Can H₇⁶⁺ as a centred octahedron hold together at any size?

Nucleus 1 (charge 1) is at the origin; nuclei 2–7 (charge 1) are a from the origin along ±x, ±y and ±z. They are held fixed. An electron in ℝ³, at distances r₁, …, r₇ from them, has H = −½Δ − 1/r₁ − … − 1/r₇ in atomic units. Does its ground energy E(a), plus the nuclear repulsion, ever fall below hydrogen's −0.5? If the charges are multiplied by t, below which t* does some size fall under the scaled atom's −0.5t²?

Bounds are rounded outwards (lower ones down, upper ones up), with coefficients of −1/a² rounded up and sizes after "up to" rounded down. The gap comes from the printed bounds.

The point group Oh makes the sites within {2–7} equivalent. The repulsion is u/a with u = 6/1 + 12/1.41 + 3/2, which with exact distances is between 15.9 and 16.0. So H₇⁶⁺ can be bound only where B = a(−0.5 − E) exceeds u.

Large a. For any vector field F, ‖∇ψ + Fψ‖² ≥ 0 shows that E is above the least value of W = potential + ½div F − ½F². Take F radial, of size Z(1 − r²/(0.5a)²), within 0.5a of each nucleus Z, and zero elsewhere. There the other charges Z′, at distances xa, attract by at most Φ/a + Gr/a², with Φ = Σ Z′/x and G = Σ Z′/(x(x − 0.5)). So W ≥ −Z²/2 − Φ/a − Gr/a² + (Z²r²/2 − 2Zr)/(0.5a)². Minimizing over r leaves −Z²/2 − Φ/a − (2 + 0.25G/Z)²/(0.5a²). Outside, W is harmonic, and it jumps up on leaving a sphere, so it is no lower. With exact distances and Φ and G rounded up, E is above the least of these:
site 1: Φ = 6/1 ≈ 6 and G = 6/(1×0.5) ≈ 12, giving −0.5 − 6/a − 50/a²;
site 2: Φ = 1/1 + 4/1.41 + 1/2 ≈ 4.33 and G = 1/(1×0.5) + 4/(1.41×0.914) + 1/(2×1.5) ≈ 5.43, giving −0.5 − 4.33/a − 22.6/a².

Small a. E rises with a (Lieb–Simon) from the united atom's −24.5, so B ≤ u up to a = 15.9/24 ≥ 0.66. Birman–Schwinger floors carry that on. They keep 3 shells of Sturmians a site, and overstate the attraction by giving all later shells the next one's strength, 1/4:
E(0.66) ≥ −7.98 covers a ≤ 15.9/7.48, so up to 2.1.
E(2.1) ≥ −3.57 covers a ≤ 15.9/3.07, so up to 5.1.
From 5.1 on, the large-a formula gives B ≤ 15.81 ≤ 15.9. So no size of this H₇⁶⁺ is bound. With 1 and 2 shells the steps only get to 2.1 and 3.9. It takes 2 steps with 3 shells (20 ms) and 2 steps with 4 shells (30 ms).

Charges times t, at size a/t, have t² times the energy and t³ times the repulsion, so t* = sup B/u. (Below it the cluster beats one atom and bare nuclei, though it may still break up in other ways.) The floors below use 20 shells, or where starred Neumann bracketing with a sphere around each nucleus. Between rows E rises, and a²E lies above its chord, being a minimum of functions linear in a. That gives a ceiling on B throughout the stretch from the row before. The last column, from Gaussians, is uncertified.
a | E ≥ | B ≤ | B ≤, throughout | B ≈
0.5 | −9.540 | 4.52 | 4.77 | 4.52
1 | −5.901 | 5.41 | 5.41 | 5.40
1.5 | −4.331 | 5.75 | 5.75 | 5.75
2 | −3.452 | 5.91 | 5.91 | 5.90
2.5 | −2.891 | 5.98 | 5.98 | 5.97
3 | −2.503 | 6.01 | 6.02 | 6.00
4 | −2.005 | 6.02 | 6.06 | 6.01
5 | −1.704 | 6.02 | 6.05 | 6.01
6 | −1.505 | 6.03 | 6.05 | 6.00
8 | −1.259 | 6.08 | 6.13 | 6.00
10 | −1.114 | 6.14 | 6.17 | 6.00
12 | −1.022 | 6.27 | 6.28 | 6.00
15 | −0.9348 | 6.53 | 6.53 | 6.00
20 | −0.8631 | 7.27 | 7.27 | 6.00
25 | −0.8071* | 7.68 | 7.70 | 6.00
30 | −0.7471* | 7.42 | 7.70 | 6.00
Beyond 30, the large-a formula gives B ≤ 7.67. At a = 4 a Sturmian trial function has E ≤ −2.001, so B reaches 6. The ceiling 7.7 comes from 25 ≤ a ≤ 30, where B is really about 6.00, so most of the slack there is in the floors. So 6/16 ≤ t* ≤ 7.7/15.9, or t* is in [0.375, 0.485], a gap of 29% of the lower end.